The Lipkin–Meshkov–Glick model with 50 fermions: bounds from sums of squares

50 fermions occupy two 50-fold levels a distance 20 apart, in the multiplet of largest quasi-spin. They have the pair-scattering term −(S₊² + S₋²)/2, an exchange term −0.5 (S_x² + S_y²) and a one-body mixing −2.5 S_x. On the 51 states of S = 25, with [S_x, S_y] = iS_z,
H = −1.5 S_x² + 0.5 S_y² − 2.5 S_x + 20 S_z.
Bound the lowest eigenvalue E.

Bounds are rounded outwards (lower ones down, upper ones up). Gaps and percentages come from the printed numbers, unless stated otherwise.

A coherent state along the unit vector n has ⟨S_x²⟩ = 612.5 n_x² + 12.5, so ⟨H⟩ = −918.75 n_x² + 306.25 n_y² − 62.5 n_x + 500 n_z − 12.5. At n = (√0.930831, 0, −0.263), E ≤ −1059.500. At the unrounded minimum the curvatures of ⟨H⟩/S are 71.013 and 100.59, so harmonic fluctuations would lower its −1059.5007 by (√100.59 − √71.013)²/4, to −1060.1427 (uncertified). With m the projection on the unrounded best n, the states m = 24 and 23 lie 85.8 and 168 above m = 25, and |⟨25|H|23⟩| ≈ 10.6. Mixing m ≥ 23 gives E ≤ −1060.1613, m ≥ 21 gives E ≤ −1060.1708 and m ≥ 17 gives E ≤ −1060.1710.

Berezin–Lieb. H is an integral over coherent-state projectors, which resolve the identity, of a function found by S_x → 26 n_x and S_x² → 26·26.5 n_x² − 13. So E is at least that function's minimum on the sphere. The function is −1033.5 n_x² + 344.5 n_y² − 65 n_x + 520 n_z + 13. Adding 1067.261 (n² − 1) and completing squares, E ≥ 13 − 1067.261 − 32.5²/33.761 − 260²/1067.261 ≥ −1148.887.

Real squares. Adding 1.55 times the Casimir S_x² + S_y² + S_z² = 650 gives H + 1007.5 = 0.05 S_x² + 2.05 S_y² + 1.55 S_z² − 2.5 S_x + 20 S_z. Completing each square, E ≥ −1007.5 − 1.25²/0.05 − 10²/1.55 ≥ −1103.267. Equality would need the sharp values S_x = 25, S_y = 0 and S_z ≈ −6.45, against ΔS_y ΔS_z ≥ |⟨S_x⟩|/2 = 12.5.

Complex squares are positive too, and bring in the commutators:
A = 0.01563 S_x − 0.0048 iS_y − 0.3764, A†A = 0.0002442969 S_x² + 0.00002304 S_y² − 0.011766264 S_x + 0.000075024 S_z + 0.14167696,
B = 1.51563 S_z − 1.7472 iS_y + 9.9976, B†B = 3.05270784 S_y² + 2.2971342969 S_z² − 2.648108736 S_x + 30.305324976 S_z + 99.95200576.
With 1.51563 times the Casimir,
H + 985.1595 = 0.01563 S_x² + 2.01563 S_y² + 1.51563 S_z² − 2.5 S_x + 20 S_z = A†A/0.01563 + B†B/1.51563 + r S_y² − 0.3764²/0.01563 − 9.9976²/1.51563,
where r = 2.01563 − 0.0048²/0.01563 − 1.7472²/1.51563 ≈ 4.8×10⁻⁶ > 0. So E ≥ −985.1595 − 0.3764²/0.01563 − 9.9976²/1.51563 ≥ −1060.17143.

Diagonalization gives E ≤ −1060.171075, which is about 0.670 below the best coherent state's −1059.5007. Gaps are shares of that 0.670. The harmonic estimate is too high by 4.2%. The best sums of squares of polynomials of degree d in the spin give these bounds, beside the (uncertified) moments of their dual solutions. Each row has its own certificate, which isn't printed, so d = 1 can beat the rounded squares above.
d | operators | E ≥ | gap | ⟨S_x²⟩ | ⟨S_y²⟩ | ⟨S_z²⟩ | ⟨S_x⟩ | ⟨S_z⟩ | time
1 | 4 | −1060.171352 | 0.041% | 582.14 | 10.46 | 57.41 | 24.11 | −6.60 | 30 ms
2 | 9 | −1060.171076 | 0.00015% | 582.14 | 10.46 | 57.40 | 24.11 | −6.60 | 70 ms
exact | – | −1060.171076 | – | 582.14 | 10.46 | 57.40 | 24.11 | −6.60 | –

For other spins, with the linear terms multiplied by S/25, the energy, that scale and each method's gap are below. The row S = 25 uses the figures above, and the others unrounded ones.
S | E ≤ | scale | Berezin–Lieb | real squares | d = 1 | d = 2
6 | −60.323 | 0.184 | 12267% | 5580% | 3519% | 2.4%
25/2 | −263.991 | 0.349 | 12975% | 6171% | 1659% | 0.27%
25 | −1060.171 | 0.670 | 13241% | 6432% | 0.041% | 0.00015%
50 | −4249.253 | 1.32 | 13350% | 6554% | 0.043% | ≤0.01%
100 | −17014.301 | 2.61 | 13403% | 6616% | 0.027% | ≤0.01%